Concavity in a coupling for the spin-1/2 XXZ model on a graph of five sites and five bonds

The bonds ⟨ij⟩ are 1–2, 2–3, 2–4, 2–5, 4–5. H = Σ J [Δ SᵢᶻSⱼᶻ − SᵢˣSⱼˣ − SᵢʸSⱼʸ], in the sector whose total Sᶻ is N below its maximum. Bound the lowest eigenvalue E(Δ) over the whole range given, and at its midpoint the ground-state mean O of dH/dΔ, which is Σ J SᵢᶻSⱼᶻ.
  (a) N = 2; J = 4; 0 ≤ Δ ≤ 2
  (b) N = 2; J = 4; 0 ≤ Δ ≤ 4
  (c) N = 2; J = 4; −1 ≤ Δ ≤ 1
  (d) N = 2; J = 4; 2 ≤ Δ ≤ 4

Bounds are rounded outwards (lower ones down, upper ones up). Percentages come from the rounded numbers as printed.

(a) No off-diagonal element is positive, so by Perron–Frobenius some ground state is nonnegative and has every symmetry. Up to the site permutations (1 3) and (4 5), the amplitudes (with their weights) are ψ₁ on ↓↓↑↑↑ (2), ψ₂ on ↓↑↓↑↑ (1), ψ₃ on ↓↑↑↓↑ (4), ψ₄ on ↑↓↑↓↑ (2), ψ₅ on ↑↑↑↓↓ (1). The weight w counts the configurations that share an amplitude. H is symmetric for the squared norm Σ wψ², and ⟨H⟩ = Σ wψ(Hψ)/Σ wψ². On the amplitudes, H acts as
  (Hψ)₁ = −Δψ₁ − 2ψ₂ − 4ψ₃
  (Hψ)₂ = −4ψ₁ + Δψ₂
  (Hψ)₃ = −2ψ₁ + (−2 − Δ)ψ₃ − 2ψ₄
  (Hψ)₄ = −4ψ₃ + (−2 − 3Δ)ψ₄ − 2ψ₅
  (Hψ)₅ = −4ψ₄ + Δψ₅

For any positive ψ, the lowest level is a weighted average of the entry-by-entry ratios Hψ/ψ, as the overlap of ψ with that nonnegative ground state shows. So the least ratio is a lower bound (Barta). Barta's bound at the two ends:
  at Δ = 0, ψ = (17, 11, 21, 28, 18) gives Hψ = (−106, −68, −132, −176, −112) and E ≥ −44/7 ≥ −6.29
  at Δ = 2, ψ = (9, 3, 17, 44, 15) gives Hψ = (−92, −30, −174, −450, −146) and E ≥ −174/17 ≥ −10.24
A minimum of linear functions is concave, so in between E lies above the chord through these bounds: E ≥ −6.29 − 1.975Δ.

The trial state (4, 2, 6, 11, 5) gives
  E ≤ [−224 − 32 − 1008 − 1232 − 220 + (−32 + 4 − 144 − 726 + 25)Δ]/(32 + 4 + 144 + 242 + 25) = (−2716 − 873Δ)/447,
so −8.265 ≤ E(1) ≤ −8.02. The midpoint's ground state is a trial state at both ends, so E(midpoint ± s) ≤ E(midpoint) ± sO. Thus (−10.24 + 8.02) ≤ O ≤ (−8.02 + 6.29), or −2.220 ≤ O ≤ −1.730. Numerically (uncertified) E(1) ≈ −8.031 and O ≈ −1.985, so the range is 25% of |O|.

(b) Now
  (Hψ)₁ = −Δψ₁ − 2ψ₂ − 4ψ₃
  (Hψ)₂ = −4ψ₁ + Δψ₂
  (Hψ)₃ = −2ψ₁ + (−2 − Δ)ψ₃ − 2ψ₄
  (Hψ)₄ = −4ψ₃ + (−2 − 3Δ)ψ₄ − 2ψ₅
  (Hψ)₅ = −4ψ₄ + Δψ₅

Barta's bound at the two ends:
  at Δ = 0, ψ = (17, 11, 21, 28, 18) gives Hψ = (−106, −68, −132, −176, −112) and E ≥ −44/7 ≥ −6.29
  at Δ = 4, ψ = (4, 1, 9, 38, 8) gives Hψ = (−54, −12, −138, −584, −120) and E ≥ −292/19 ≥ −15.37
The chord gives E ≥ −6.29 − 2.27Δ.

The trial state (3, 1, 6, 15, 5) gives
  E ≤ [−156 − 12 − 1152 − 1920 − 300 + (−18 + 1 − 144 − 1350 + 25)Δ]/(18 + 1 + 144 + 450 + 25) = (−3540 − 1486Δ)/638,
so −10.830 ≤ E(2) ≤ −10.2. The ends then give (−15.37 + 10.2)/2 ≤ O ≤ (−10.2 + 6.29)/2, or −2.585 ≤ O ≤ −1.955. Numerically E(2) ≈ −10.209 and O ≈ −2.349, so the range is 27% of |O|.

(c) Now
  (Hψ)₁ = −Δψ₁ − 2ψ₂ − 4ψ₃
  (Hψ)₂ = −4ψ₁ + Δψ₂
  (Hψ)₃ = −2ψ₁ + (−2 − Δ)ψ₃ − 2ψ₄
  (Hψ)₄ = −4ψ₃ + (−2 − 3Δ)ψ₄ − 2ψ₅
  (Hψ)₅ = −4ψ₄ + Δψ₅

Barta's bound at the two ends:
  at Δ = −1, ψ = (1, 1, 1, 1, 1) gives Hψ = (−5, −5, −5, −5, −5) and E ≥ −5
  at Δ = 1, ψ = (19, 9, 29, 54, 24) gives Hψ = (−153, −67, −233, −434, −192) and E ≥ −153/19 ≥ −8.06
The chord gives E ≥ −6.53 − 1.53Δ.

The trial state (8, 5, 10, 13, 8) gives
  E ≤ [−800 − 160 − 2480 − 2132 − 416 + (−128 + 25 − 400 − 1014 + 64)Δ]/(128 + 25 + 400 + 338 + 64) = (−5988 − 1453Δ)/955,
so −6.530 ≤ E(0) ≤ −6.27. The ends then give (−8.06 + 6.27) ≤ O ≤ (−6.27 + 5), or −1.790 ≤ O ≤ −1.270. Numerically E(0) ≈ −6.272 and O ≈ −1.525, so the range is 34% of |O|.

(d) Now
  (Hψ)₁ = −Δψ₁ − 2ψ₂ − 4ψ₃
  (Hψ)₂ = −4ψ₁ + Δψ₂
  (Hψ)₃ = −2ψ₁ + (−2 − Δ)ψ₃ − 2ψ₄
  (Hψ)₄ = −4ψ₃ + (−2 − 3Δ)ψ₄ − 2ψ₅
  (Hψ)₅ = −4ψ₄ + Δψ₅

Barta's bound at the two ends:
  at Δ = 2, ψ = (9, 3, 17, 44, 15) gives Hψ = (−92, −30, −174, −450, −146) and E ≥ −174/17 ≥ −10.24
  at Δ = 4, ψ = (4, 1, 9, 38, 8) gives Hψ = (−54, −12, −138, −584, −120) and E ≥ −292/19 ≥ −15.37
The chord gives E ≥ −5.11 − 2.565Δ.

The trial state (1, 0, 3, 11, 3) gives
  E ≤ [−24 − 360 − 880 − 132 + (−2 − 36 − 726 + 9)Δ]/(2 + 36 + 242 + 9) = (−1396 − 755Δ)/289,
so −12.805 ≤ E(3) ≤ −12.66. The ends then give (−15.37 + 12.66) ≤ O ≤ (−12.66 + 10.24), or −2.710 ≤ O ≤ −2.420. Numerically E(3) ≈ −12.684 and O ≈ −2.583, so the range is 11% of |O|.